A particle in a polyiamond of 37 triangles

·· ·· ·· ·· ·· ▲A ·· ▲B ·· ·· ··
·· ·· ·· ·· ▲C ▼D ▲E ▼F ▲G ·· ··
·· ·· ▼H ▲I ▼J ▲K ▼L ▲M ·· ▲N ··
·· ▼O ▲P ▼Q ▲R ▼S ▲T ▼U ▲V ▼W ▲X
▼Y ▲Z ▼a ▲b ▼c ▲d ▼e ▲f ▼g ·· ··
▲h ▼i ·· ▼j ·· ▼k ·· ·· ·· ·· ··

These equilateral triangles of side 1 are joined along their common edges. Bound the lowest eigenvalue λ₁ of the continuum −∇² with hard walls. Which corners limit the accuracy?

Bounds are rounded outwards (lower ones down, upper ones up), and the tabulated levels μ are rounded down. Gaps come from the printed bounds.

The area is 37√3/4, so Faber–Krahn gives λ₁ ≥ 1.134. Along the three lattice directions, chord lengths ℓ are at most (6, 5, 4) in Q; (5, 5, 4) in R, S and c; (6, 5, 3) in P and a. Each chord costs at least π²/ℓ², |∇ψ|² is 2/3 of the three squared derivatives' sum, and no triangle, listed or not, has a smaller Σ1/ℓ² than the first, so λ₁ ≥ (2π²/3)(1/36 + 1/25 + 1/16) ≥ 0.8571.

Crouzeix–Raviart functions are linear on each triangle and match only at edge midpoints. Their lowest level μ obeys μu = 16u − 4s, where s sums u over the other edges of an edge's two triangles. By Collatz–Wielandt, the largest s/u for any positive u on the 42 inner edges bounds μ from below:

edge | u | s | s/u ≤
AD | 17 | 26 + 33 = 59 | 3.471
BF | 11 | 29 + 11 = 40 | 3.637
CD | 26 | 17 + 43 + 33 = 93 | 3.577
CJ | 43 | 26 + 59 + 71 = 156 | 3.628
DE | 33 | 17 + 26 + 29 + 48 = 120 | 3.637
EF | 29 | 11 + 33 + 48 + 11 = 103 | 3.552
EL | 48 | 33 + 29 + 69 + 44 = 175 | 3.646
FG | 11 | 11 + 29 = 40 | 3.637
HI | 35 | 59 + 66 = 125 | 3.572
IJ | 59 | 43 + 35 + 66 + 71 = 215 | 3.645
IQ | 66 | 35 + 59 + 63 + 84 = 241 | 3.652
JK | 71 | 43 + 59 + 69 + 88 = 259 | 3.648
KL | 69 | 48 + 71 + 88 + 44 = 251 | 3.638
KS | 88 | 71 + 69 + 94 + 87 = 321 | 3.648
LM | 44 | 48 + 69 + 42 = 159 | 3.614
MU | 42 | 44 + 66 + 43 = 153 | 3.643
NW | 9 | 23 + 9 = 32 | 3.556
OP | 31 | 63 + 49 = 112 | 3.613
PQ | 63 | 66 + 31 + 49 + 84 = 230 | 3.651
Pa | 49 | 31 + 63 + 35 + 49 = 178 | 3.633
QR | 84 | 66 + 63 + 94 + 84 = 307 | 3.655
RS | 94 | 88 + 84 + 84 + 87 = 343 | 3.649
Rc | 84 | 84 + 94 + 63 + 66 = 307 | 3.655
ST | 87 | 88 + 94 + 66 + 69 = 317 | 3.644
TU | 66 | 42 + 87 + 69 + 43 = 241 | 3.652
Te | 69 | 87 + 66 + 58 + 40 = 251 | 3.638
UV | 43 | 42 + 66 + 23 + 23 = 154 | 3.582
VW | 23 | 9 + 43 + 23 + 9 = 84 | 3.653
Vg | 23 | 43 + 23 + 18 = 84 | 3.653
WX | 9 | 9 + 23 = 32 | 3.556
YZ | 14 | 35 + 15 = 50 | 3.572
Za | 35 | 49 + 14 + 15 + 49 = 127 | 3.629
Zi | 15 | 14 + 35 + 5 = 54 | 3.600
ab | 49 | 49 + 35 + 63 + 31 = 178 | 3.633
bc | 63 | 84 + 49 + 31 + 66 = 230 | 3.651
bj | 31 | 49 + 63 = 112 | 3.613
cd | 66 | 84 + 63 + 58 + 34 = 239 | 3.622
de | 58 | 69 + 66 + 34 + 40 = 209 | 3.604
dk | 34 | 66 + 58 = 124 | 3.648
ef | 40 | 69 + 58 + 18 = 145 | 3.625
fg | 18 | 23 + 40 = 63 | 3.500
hi | 5 | 15 | 3.000

So μ ≥ 16 − 4×307/84 = 29/21, from QR and Rc. Liu's bound 1/λ₁ ≤ 1/μ + (0.1893h)² allows for what such functions miss on triangles of side h. With h = 1 it gives λ₁ ≥ 1.315. From above, take a continuous piecewise linear ψ with these values on the lattice with h = 1/2, where dots lie on the wall:

                         ·       ·
                       ·   ·   ·   ·
                     ·   2   ·   1   ·
                   ·   5   5   3   1   ·
         ·   ·   ·   8  11   8   ·   ·   ·
           ·   4  10  15  15   9   ·   ·   ·
     ·   ·   ·  11  17  20  16   9   ·   1   ·
       ·   3   9  16  20  20  15   8   3   1   ·
 ·   ·   ·   6  12  16  17  15  10   5   ·   ·   ·
   ·   1   3   6   9  11  10   8   4   ·
     ·   1   ·   3   ·   4   ·   ·   ·
   ·   0   ·   ·   ·   ·   ·
 ·   ·   ·       ·       ·

With Σψ² = 5083 and Σψψ′ = 13439 over neighbouring pairs, λ₁ ≤ 32(15249 − 13439)/(15249 + 13439) ≤ 2.019. On finer meshes, the same two methods give:

h | edges | μ | lower | upper | gap/upper | time
1/2 | 195 | 1.672 | 1.647 | 2.008 | 18% | 20 ms
1/4 | 834 | 1.760 | 1.753 | 1.889 | 7.2% | 40 ms
1/8 | 3444 | 1.795 | 1.793 | 1.847 | 2.9% | 90 ms
1/16 | 13992 | 1.8095 | 1.809 | 1.831 | 1.2% | 1.1 s (also bounding λ₂ to λ₅)

The finest mesh also proves λ₂ ≥ ρ = 4.04. For a normalized trial state u of energy Λ < ρ and a field σ with div σ = −Λu, let η² = ∫|σ − ∇u|². Lehmann–Goerisch gives 1/λ₁ ≤ 1/Λ + ρη²/(Λ²(ρ − Λ)).

degree | triangles | η² | lower | upper Λ | gap/upper | time
2 | 148 | 0.041 | 1.776 | 1.849 | 3.9% | 30 ms
4 | 148 | 0.0104 | 1.807 | 1.8263 | 1.1% | 40 ms
2 | 360, graded | 0.00545 | 1.8146 | 1.82456 | 0.55% | 30 ms
4 | 572, graded | 4.9×10⁻⁵ | 1.819746 | 1.819836 | 0.0049% | 0.1 s

At a corner of angle θ, ψ grows as r to the power 180°/θ. With degree 4 and no grading, the small triangles that touch singular corners hold these shares of η²:

corner shared by | angle | exponent | share
HIOPQ | 300° | 3/5 | 25.5%
bcdjk | 300° | 3/5 | 25.2%
EFGLM | 300° | 3/5 | 12.3%
MNUVW | 300° | 3/5 | 10.9%
Zabij | 300° | 3/5 | 6.5%
OPYZa | 300° | 3/5 | 6.5%
ABDEF | 300° | 3/5 | 4.6%
CHIJ | 240° | 3/4 | 3.9%
the other five together | – | – | 4.3%

The rest of the mesh holds 0.3%.